Randomly cut springs in a harmonic plaquette square lattice: the zero-point energy

Atoms of mass 1 on the infinite plaquette square lattice (disjoint 2×2 plaquettes, joined by link bonds) have one displacement x each. A site has 2 plaquette bonds and 2 link bonds. A bond costs ½K(x_i − x_j)², with K = 2 (plaquette) and 1 (link). Independently, with probability 1/3, each bond is removed.
Bound the quantum ground-state energy per atom, e, with ħ = 1.

Bounds and ranges, including those in percent, are rounded outwards (lower ends down, upper ends up). Gaps and other percentages come from the printed bounds.

Let ξ = 1 or 0 be the factor on a bond's stiffness, so that ξ_k = ⟨ξᵏ⟩ = 2/3 for every k ≥ 1. With D the force-constant matrix in mass-weighted coordinates, e = ½ tr √D per atom. This is 1.166781 to 1.166823 if every ξ = 1, and 0 if every ξ = 0. It is jointly concave in the ξ's and, as a trace norm, jointly convex in their square roots. By Jensen's inequality, the uniform crystal with ξ = 2/3 gives e ≤ 0.953, and that with ξ = 4/9 = ⟨√ξ⟩² gives e ≥ 0.777. The latter is also the energy of two pure domains, up to rounding.

At most μ₀ = 1 mode per atom can have ω > 0. The moments μ_k = tr Dᵏ per atom are sums over closed walks on the springs. Staying on one has the weight K(1/m_i + 1/m_j), and stepping to another at the same atom ±K/m. Using one bond j times brings a factor ξ_j:
μ₁ = 6ξ₁ = 4
μ₂ = 20ξ₂ + 26ξ₁² = 224/9
μ₃ = 72ξ₃ + 252ξ₁ξ₂ + 72ξ₁³ = 544/3
μ₄ = 272ξ₄ + 1184ξ₁ξ₃ + 594ξ₂² + 1476ξ₁²ξ₂ + 146ξ₁⁴ = 116456/81
μ₅ = 1056ξ₅ + 5520ξ₁ξ₄ + 5700ξ₂ξ₃ + 8820ξ₁²ξ₃ + 8700ξ₁ξ₂² + 5460ξ₁³ξ₂ + 600ξ₁⁵ = 975184/81

Now 2e sums ω over the modes, and μ_k sums ω²ᵏ. By Hölder's inequality, e ≤ ½√(μ₀μ₁) ≤ 1.0000 and e ≥ ½√(μ₁³/μ₂) ≥ 0.8017. Polynomials that are nonnegative for ω ≥ 0 and have no odd power beyond ω, summed over the modes, do better:
(ω − 1.5)²(ω − 3)²(ω² + 9ω + 24.75) = ω⁶ − 27ω⁴ + 379.6875ω² − 820.125ω + 501.1875 ≥ 0, so 1640.25e ≤ 501.1875μ₀ + 379.6875μ₁ − 27μ₂ + μ₃, or e ≤ 0.9324.
ω(ω − 2)²(ω − 3)²(31ω³ + 310ω² + 1111ω + 1500) = 31ω⁸ − 842ω⁶ + 8623ω⁴ − 50004ω² + 54000ω ≥ 0, so 108000e ≥ 50004μ₁ − 8623μ₂ + 842μ₃ − 31μ₄, or e ≥ 0.8658.

Such polynomials with n double roots need the moments up to μ_2n, and the best roots are Gauss nodes. The moments are exact, from an expansion in the fluctuations of ξ with the listed number of terms.
n | μ_2n/μ_(2n−1) | terms | e ≥ | e ≤ | gap/upper bound | seconds from n − 1 to n
2 | 7.93 | 111 | 0.868 | 0.929 | 6.6% | 0.002
3 | 8.70 | 819 | 0.8893 | 0.9159 | 2.9% | 0.005
4 | 9.15 | 5708 | 0.8965 | 0.9119 | 1.7% | 0.02
5 | 9.44 | 38428 | 0.9003 | 0.9099 | 1.1% | 0.1
6 | 9.64 | 253320 | 0.9023 | 0.9089 | 0.73% | 1
7 | 9.79 | 1647180 | 0.9034 | 0.9083 | 0.54% | 10
In all, 0.9034 ≤ e ≤ 0.9083.

The random mixture lies 16.1% to 16.8% above two pure domains. At other probabilities, with n = 6:
probability | μ₁ | μ₂ | e ≥ | e ≤ | excess over domains
0.1 | 5.4 | 39.06 | 1.09412 | 1.09663 | 4.1% to 4.5%
0.25 | 4.5 | 29.625 | 0.9760 | 0.9804 | 11.5% to 12.1%
0.5 | 3 | 16.5 | 0.7308 | 0.7455 | 25.2% to 27.8%
0.75 | 1.5 | 6.625 | 0.40142 | 0.40295 | 37.6% to 38.2%
0.9 | 0.6 | 2.26 | 0.167087 | 0.167153 | 43.19% to 43.26%